Proving Temple's hypothesis for ¹Ag, ³Bu and ¹Bu in Li₂H₂⁶⁺ (trans chain, R = 1.25 bohr)

Two electrons move in the continuum around fixed nuclei: H(1), Li(1), Li(2) and H(2) form a chain with bonds R, bond angles of 120° and a dihedral angle of 180°, where R = 1.25. In atomic units Ĥ = h₁ + h₂ + 1/r₁₂, with h = −∇²/2 − 1/r_H(1) − 3/r_Li(1) − 3/r_Li(2) − 1/r_H(2). Energies omit the nuclear repulsion, 2·3/1.25 + 9/1.25 + 2·3/2.165 + 1/3.307 ≈ 15.074. The point group is C2h, with H(1) at (1.25, 1.08, 0), Li(1) at (0.63, 0, 0), Li(2) at (−0.63, 0, 0) and H(2) at (−1.25, −1.08, 0). In each of the sectors ¹Ag (totally symmetric), ³Bu (transforming like x) and ¹Bu, the levels are E₀ ≤ E₁ ≤ …, with each multiplet counted once. How much repulsion must a bound on E₁ keep for Temple's inequality to bound E₀?

Bounds are rounded outwards (lower ones and ρ down, upper ones up). Gaps and widths come from the printed numbers, and the gaps are rounded up.

For a normalized ψ of K symmetrized correlated Gaussians, λ = ⟨Ĥ⟩ is an upper bound and r = (Ĥ − λ)ψ is the residual. If λ < ρ ≤ E₁, then (Ĥ − E₀)(Ĥ − ρ) ≥ 0, which gives Temple's E₀ ≥ λ − ‖r‖²/(ρ − λ). Even with half its kinetic energy, h is certified to stay above −14.3. So with T the electrons' kinetic energy and any s > 0, Ĥ + c ≥ (T + s)/2 for c = 28.6 + s/2. Dividing the product by Ĥ + c discounts the residual's short wavelengths, and gives the weighted bound E₀ ≥ λ − μ(ρ + c)/(ρ − λ) for a certified μ ≥ 2⟨r|(T + s)⁻¹|r⟩. Both norms are rounded up far enough to cover the rounding of λ.

The states of h below −1.98 are counted by the eigenvalues above 1 of its Birman–Schwinger kernel. Expanding that in 1540 Sturmians, with a bound on the rest, shows that eigenvalue number 19 is at most 0.985, so there are only 18: 7×ag + 6×bu + 3×au + 2×bg. Gaussian orbitals |i⟩ approximate those, and 3×ag + 2×bu + bg + au more, marked °, allow for correlation. Bounds on their residuals prove h ≥ Σ eᵢ|i⟩⟨i| − 1.98(1 − P), where P projects on all 25. These are the main ones used below, with their radius about the centre of charge, their mean inverse distance from each kind of centre (which shows where they sit) and their e:

orbital | √⟨r²⟩ | ⟨1/r_H(1)⟩ | ⟨1/r_Li(1)⟩ | e
1ag | 0.755 | 0.63 | 1.90 | −8.634
1bu | 0.862 | 0.64 | 2.02 | −7.577
2bu | 1.31 | 0.73 | 0.89 | −4.562
2ag | 1.7 | 0.90 | 0.78 | −4.096
3ag | 1.4 | 0.58 | 1.02 | −3.661
3bu | 1.8 | 0.70 | 0.78 | −3.462
4ag | 1.7 | 0.56 | 0.74 | −3.321
4bu | 2.3 | 0.54 | 0.58 | −2.534
7bu° | 1.8 | 0.65 | 1.33 | −1.777
8bu° | 1.9 | 0.55 | 1.04 | −1.035
10ag° | 1.8 | 0.59 | 1.84 | −0.460

Without repulsion a configuration has its bare energy, the sum of its e. A state with an electron outside P is only known to lie above −8.634 − 1.98 = −10.614, a ceiling on every bound from these orbitals. Bazley's projection restores part of the repulsion: by Cauchy–Schwarz, 1/r₁₂ is at least the operator that is (Q r₁₂ Q)⁻¹ on a set Q of configurations and 0 elsewhere, so that replacement lowers every level. A bound is set either by an eigenvalue of the matrix inside Q or by something left outside. Q starts from the lowest two configurations. Each later step adds the lowest one outside if that holds the bound down, and otherwise the one that gains most at that step. The first few give a certificate: with their bare energies D on a diagonal and a rounded matrix M ≥ Q r₁₂ Q, completing squares in D + M⁻¹ − x leaves as many negative ones as there are eigenvalues below x. That is done with the exact M⁻¹ and shown rounded, without terms under 0.0005, and rounding M and x can leave it a little below the table's row for the same configurations. The conclusions use each table's last row, and not these short certificates. Each table also shows how far below λ the two bounds on E₀ fall with that ρ, rounded up.

¹Ag has 10·11/2 (ag⊗ag) + 8·9/2 (bu⊗bu) + 4·5/2 (au⊗au) + 3·4/2 (bg⊗bg) = 107 configurations. With K = 256 (50 s), λ = −16.0160901, ‖r‖² = 0.370, s = 5, c = 31.1 and μ = 2.90×10⁻⁶.

added to Q | its bare energy | ρ set by | ρ | ρ − λ | Temple gap | weighted gap
nothing |  | (1bu)² | −15.154 | 0.8620901 | 0.430 | 0.0000537
(1ag)² | −8.634 − 8.634 = −17.268 | (1bu)² | −15.154 | 0.8620901 | 0.430 | 0.0000537
(1bu)² | −7.577 − 7.577 = −15.154 | Q's matrix | −14.062 | 1.9540901 | 0.190 | 0.0000253
1bu 3bu | −7.577 − 3.462 = −11.039 | Q's matrix | −14.035 | 1.9810901 | 0.187 | 0.0000250
1ag 3ag | −8.634 − 3.661 = −12.295 | Q's matrix | −14.009 | 2.0070901 | 0.185 | 0.0000247
1bu 7bu° | −7.577 − 1.777 = −9.354 | Q's matrix | −13.986 | 2.0300901 | 0.183 | 0.0000245
1ag 10ag° | −8.634 − 0.460 = −9.094 | Q's matrix | −13.973 | 2.0430901 | 0.182 | 0.0000244
all 107 |  | Q's matrix | −13.884 | 2.1320901 | 0.174 | 0.0000235

Dropping the repulsion already gives ρ > λ. For the first three, with x = −14.037:

rows of M | rows of M⁻¹, to four decimals | diagonal of D + M⁻¹ − x
0.967  −0.329  −0.009 | 1.1577  0.3618  0.0483 | −2.0733
−0.329  1.082  −0.220 | 0.3618  1.0601  0.1270 | −0.0569
−0.009  −0.220  1.862 | 0.0483  0.1270  0.5523 | 3.5503

The quadratic form is about 3.550(v₃ + 0.014v₁ + 0.036v₂)² − 2.074(v₁ − 0.174v₂)² + 0.0010v₂². Outside Q nothing is below 1ag 2ag at −12.730, so E₁ ≥ −14.037, against the table's −14.035.

³Bu has 10·8 (ag⊗bu) + 4·3 (au⊗bg) = 92 configurations. With K = 256 (50 s), λ = −15.3931720, ‖r‖² = 0.326, s = 5, c = 31.1 and μ = 1.84×10⁻⁶.

added to Q | its bare energy | ρ set by | ρ | ρ − λ | Temple gap | weighted gap
nothing |  | 1ag 2bu | −13.196 | 2.1971720 | 0.149 | 0.0000150
1ag 1bu | −8.634 − 7.577 = −16.211 | 1ag 2bu | −13.196 | 2.1971720 | 0.149 | 0.0000150
1ag 2bu | −8.634 − 4.562 = −13.196 | Q's matrix | −12.517 | 2.8761720 | 0.114 | 0.0000119
1ag 4bu | −8.634 − 2.534 = −11.168 | Q's matrix | −12.503 | 2.8901720 | 0.113 | 0.0000119
1ag 8bu° | −8.634 − 1.035 = −9.669 | Q's matrix | −12.496 | 2.8971720 | 0.113 | 0.0000119
2bu 2ag | −4.562 − 4.096 = −8.658 | Q's matrix | −12.490 | 2.9031720 | 0.113 | 0.0000118
1bu 2ag | −7.577 − 4.096 = −11.673 | Q's matrix | −12.485 | 2.9081720 | 0.113 | 0.0000118
all 92 |  | Q's matrix | −12.452 | 2.9411720 | 0.111 | 0.0000117

Dropping the repulsion already gives ρ > λ. For the first three, with x = −12.504:

rows of M | rows of M⁻¹, to four decimals | diagonal of D + M⁻¹ − x
1.360  −0.044  −0.038 | 0.7365  0.0251  0.0157 | −2.9705
−0.044  1.475  −0.297 | 0.0251  0.6973  0.0921 | 0.0053
−0.038  −0.297  2.259 | 0.0157  0.0921  0.4550 | 1.7910

The quadratic form is about −2.970(v₁ − 0.008v₂ − 0.005v₃)² + 1.791(v₃ + 0.051v₂)² + 0.0007v₂². Outside Q nothing is below 1ag 3bu at −12.096, so E₁ ≥ −12.504, against the table's −12.503.

¹Bu has 10·8 (ag⊗bu) + 4·3 (au⊗bg) = 92 configurations. With K = 256 (47 s), λ = −14.4017462, ‖r‖² = 0.351, s = 5, c = 31.1 and μ = 4.80×10⁻⁶.

added to Q | its bare energy | ρ set by | ρ | ρ − λ | Temple gap | weighted gap
nothing |  | 1ag 2bu | −13.196 | 1.2057462 | 0.292 | 0.0000713
1ag 1bu | −8.634 − 7.577 = −16.211 | 1ag 2bu | −13.196 | 1.2057462 | 0.292 | 0.0000713
1ag 2bu | −8.634 − 4.562 = −13.196 | Q's matrix | −12.447 | 1.9547462 | 0.180 | 0.0000459
1ag 4bu | −8.634 − 2.534 = −11.168 | Q's matrix | −12.423 | 1.9787462 | 0.178 | 0.0000454
1ag 8bu° | −8.634 − 1.035 = −9.669 | Q's matrix | −12.405 | 1.9967462 | 0.176 | 0.0000450
1bu 2ag | −7.577 − 4.096 = −11.673 | Q's matrix | −12.395 | 2.0067462 | 0.175 | 0.0000448
1bu 4ag | −7.577 − 3.321 = −10.898 | Q's matrix | −12.389 | 2.0127462 | 0.175 | 0.0000447
all 92 |  | Q's matrix | −12.358 | 2.0437462 | 0.172 | 0.0000441

Dropping the repulsion already gives ρ > λ. For the first three, with x = −12.424:

rows of M | rows of M⁻¹, to four decimals | diagonal of D + M⁻¹ − x
0.703  −0.052  −0.036 | 1.4289  0.0639  0.0328 | −2.3581
−0.052  1.341  −0.346 | 0.0639  0.7795  0.1215 | 0.0075
−0.036  −0.346  2.239 | 0.0328  0.1215  0.4659 | 1.7219

The quadratic form is about −2.358(v₁ − 0.027v₂ − 0.014v₃)² + 1.722(v₃ + 0.071v₂)² + 0.0006v₂². Outside Q nothing is below 1ag 3bu at −12.096, so E₁ ≥ −12.424, against the table's −12.423.

Below, E₀ is enclosed by λ and the smallest gap. Separate Ritz calculations bound E₁ from above. The width of E₀'s enclosure is given relative to the ionization energy (the ion's ground energy, from a separate trial function, less this level's upper bound: −8.627 + 16.016 = 7.389 for ¹Ag, −8.627 + 15.393 = 6.766 for ³Bu, −8.627 + 14.401 = 5.774 for ¹Bu).

sector | leading configurations of E₀ → E₁ (uncertified) | E₀ | width | E₁ | E₁ − E₀
¹Ag | (1ag)² (94%) → (1bu)² (92%) | [−16.0161136, −16.0160901] | 0.00032% | [−13.884, −13.722] | [2.132, 2.295]
³Bu | 1ag 1bu (over 99%) → 1ag 2bu (98%) | [−15.3931837, −15.3931720] | 0.00017% | [−12.452, −12.426] | [2.941, 2.968]
¹Bu | 1ag 1bu (97%) → 1ag 2bu (95%) | [−14.4017903, −14.4017462] | 0.00076% | [−12.358, −12.303] | [2.043, 2.099]

The second Ritz value of ψ's Gaussians, −12.387 in ³Bu and −12.235 in ¹Bu, is above E₁ and would be a false ρ. The lowest triplet is ³Bu, as the same methods give ³Au ≥ −12.188, ³Ag ≥ −12.097 and ³Bg ≥ −11.233.